Ground-state bootstrap of an anharmonic well in a magnetic field

A spinless particle of unit mass and charge moves in ℝ², with ħ = 1, in a uniform field B = 2 across the plane. H = ½(p − A)² + V, with A = ½B(−y, x) and
  V = 0.5(x² + y²) + 0.5(x² + y²)² − 2x²y² + 0.5x.
Bound the ground energy E₀ on both sides.

Bounds, including those on V and trial energies, are rounded outwards (lower ones down, upper ones up). Widths, growth factors and percentages come from the printed numbers, and keep two significant digits.

Expanded,
  H = 0.5p_x² + 0.5p_y² − xp_y + yp_x + 0.5x⁴ − x²y² + 0.5y⁴ + x² + y² + 0.5x.
Means are averaged over the symmetry y → −y with complex conjugation. The equations of motion are
  i[H, x] = p_x + y
  i[H, y] = p_y − x
  i[H, p_x] = p_y − 2x³ + 2xy² − 2x − 0.5
  i[H, p_y] = −p_x + 2x²y − 2y³ − 2y
and stationarity gives
  O = y: ⟨p_y⟩ − ⟨x⟩ = 0
  O = p_x: ⟨p_y⟩ − 2⟨x³⟩ + 2⟨xy²⟩ − 2⟨x⟩ − 0.5 = 0
  O = xy: ⟨xp_y⟩ + ⟨yp_x⟩ − ⟨x²⟩ + ⟨y²⟩ = 0
  O = xp_x: ⟨p_x²⟩ + ⟨xp_y⟩ + ⟨yp_x⟩ − 2⟨x⁴⟩ + 2⟨x²y²⟩ − 2⟨x²⟩ − 0.5⟨x⟩ = 0
  O = yp_y: ⟨p_y²⟩ − ⟨xp_y⟩ − ⟨yp_x⟩ + 2⟨x²y²⟩ − 2⟨y⁴⟩ − 2⟨y²⟩ = 0
No operator lowers the ground energy, so ⟨O†[H, O]⟩ ≥ 0:
  O = x − iy: −⟨xp_y⟩ + ⟨yp_x⟩ + ⟨x²⟩ + ⟨y²⟩ + 1 ≥ 0
  O = p_x + ip_y: −⟨p_x²⟩ − ⟨p_y²⟩ + 2⟨x³p_y⟩ + 2⟨x²yp_x⟩ − 2⟨xy²p_y⟩ − 2⟨y³p_x⟩ + 2⟨xp_y⟩ − 2⟨yp_x⟩ + 0.5⟨p_y⟩ + 2⟨x²⟩ + 2⟨y²⟩ + 2 ≥ 0
  O = p_x − ip_y: ⟨p_x²⟩ + ⟨p_y²⟩ − 2⟨x³p_y⟩ − 2⟨x²yp_x⟩ + 2⟨xy²p_y⟩ + 2⟨y³p_x⟩ − 2⟨xp_y⟩ + 2⟨yp_x⟩ − 0.5⟨p_y⟩ + 2⟨x²⟩ + 2⟨y²⟩ + 2 ≥ 0
  O = p_x − ix: −⟨p_x²⟩ + ⟨xp_y⟩ − ⟨yp_x⟩ − 2⟨x⁴⟩ + 2⟨x²y²⟩ + ⟨x²⟩ − ⟨y²⟩ − 0.5⟨x⟩ + 1.5 ≥ 0
  O = p_y − iy: −⟨p_y²⟩ + ⟨xp_y⟩ − ⟨yp_x⟩ + 2⟨x²y²⟩ − 2⟨y⁴⟩ − ⟨x²⟩ + ⟨y²⟩ + 1.5 ≥ 0
Products of x and p are Weyl-ordered.

The lowest Landau level and V ≥ −0.108, which a sum of squares proves, give E₀ ≥ 0.892. With mixed moments, H equals 1.35 + v†Gv, where the positive pivots of G's Gaussian elimination show that it is a sum of squares:
  v = (p_y, ip_x, x² − y², iy, x, 1), G = [0.5, −0.346, 0, −0.702, −0.5, 0; −0.346, 0.5, −0.141, 0.5, 0.681, 0.0732; 0, −0.141, 0.5, −0.008, 0, −0.0051; −0.702, 0.5, −0.008, 0.9898, 0.72, 0.004; −0.5, 0.681, 0, 0.72, 1.0102, 0.109; 0, 0.0732, −0.0051, 0.004, 0.109, 0.033], pivots ≈ 0.50, 0.26, 0.42, 0.0034, 0.0019, 0.0096
So E₀ ≥ 1.35.

By themselves, squares O†O with O above weight 2 add nothing, since their leading terms can't cancel. They count in the rows that impose both ⟨O†O⟩ ≥ 0 and ⟨O†[H, O]⟩ ≥ 0. The weights are 1 for x and y and 2 for each momentum. The table has the least and greatest ⟨H⟩ that the constraints allow, for all O up to a weight, from exactly checked semidefinite duals. The width between them is relative to E₀ − min V ≈ 1.64.

constraints | free moments | lower | upper | width | seconds
squares only | 16 | 1.36 | none | — | 0.08
both, weight 2 | 12 | 1.36 | 2.49 | 0.69 | 0.1
both, weight 3 | 26 | 1.5256 | 1.565 | 0.024 | 0.2
both, weight 4 | 42 | 1.529311 | 1.52996 | 4.0×10⁻⁴ | 0.9
both, weight 5 | 69 | 1.52933830 | 1.5293417 | 2.1×10⁻⁶ | 4
both, weight 6 | 98 | 1.52933856 | 1.52933859 | 1.8×10⁻⁸ | 21

A trial state with 46 oscillator states a mode gives E₀ ≤ 1.52933857. With constraints left out at weight 4, each bound's distance from the opposite end of the best interval, [1.52933856, 1.52933857], grows by the factor in brackets:

restriction | lower | upper
momenta appear in no product | 1.513 (×590) | 2.44 (×1500)
no product of two momenta | 1.52903 (×11) | 1.5307 (×2.2)
no O above weight 2 mixes variables | 1.510 (×700) | 1.600 (×110)
⟨O†[H, O]⟩ ≥ 0 only to weight 3, stationarity kept | 1.5260 (×120) | 1.564 (×56)
⟨O†O⟩ only to weight 3 | 1.5282 (×41) | 1.5347 (×8.6)

With ⟨H⟩ at most the trial state's energy, the constraints bound other means, beside uncertified values.

mean of | certified at weight 4 | an optimum with squares only
L = xp_y − yp_x | [0.08059, 0.08095] | 0.048
x² + y² | [0.65123, 0.65164] | 0.74
x | [−0.25444, −0.25416] | −0.21
x² − y² | [0.04290, 0.04324] | 0.010
(x² + y²)² | [0.83582, 0.83635] | not fixed

The trial states (x + iy)ᵐ exp(−(x² + y²)/4v) have energies
  m = 0: 0.25/v + 2v + 2v² ≤ 1.610 at v = 0.28
  m = 1: 0.5/v − 1 + 4v + 6v² ≤ 2.369 at v = 0.26
At B = 0, weight 4 and a trial state put the ground energy in [1.220129, 1.220186], so the diamagnetic shift is in [0.3091525, 0.3092096]. Keeping the zero-field state adds B²⟨x² + y²⟩/8 ≈ 0.3756, which is 21% above the shift's upper bound. In other fields, at weight 4:

B | E₀ | ⟨xp_y − yp_x⟩
1 | [1.30240, 1.30311] | [0.0390, 0.0397]
3 | [1.85812, 1.85865] | [0.1269, 0.1284]
4 | [2.24969, 2.25013] | [0.1801, 0.1818]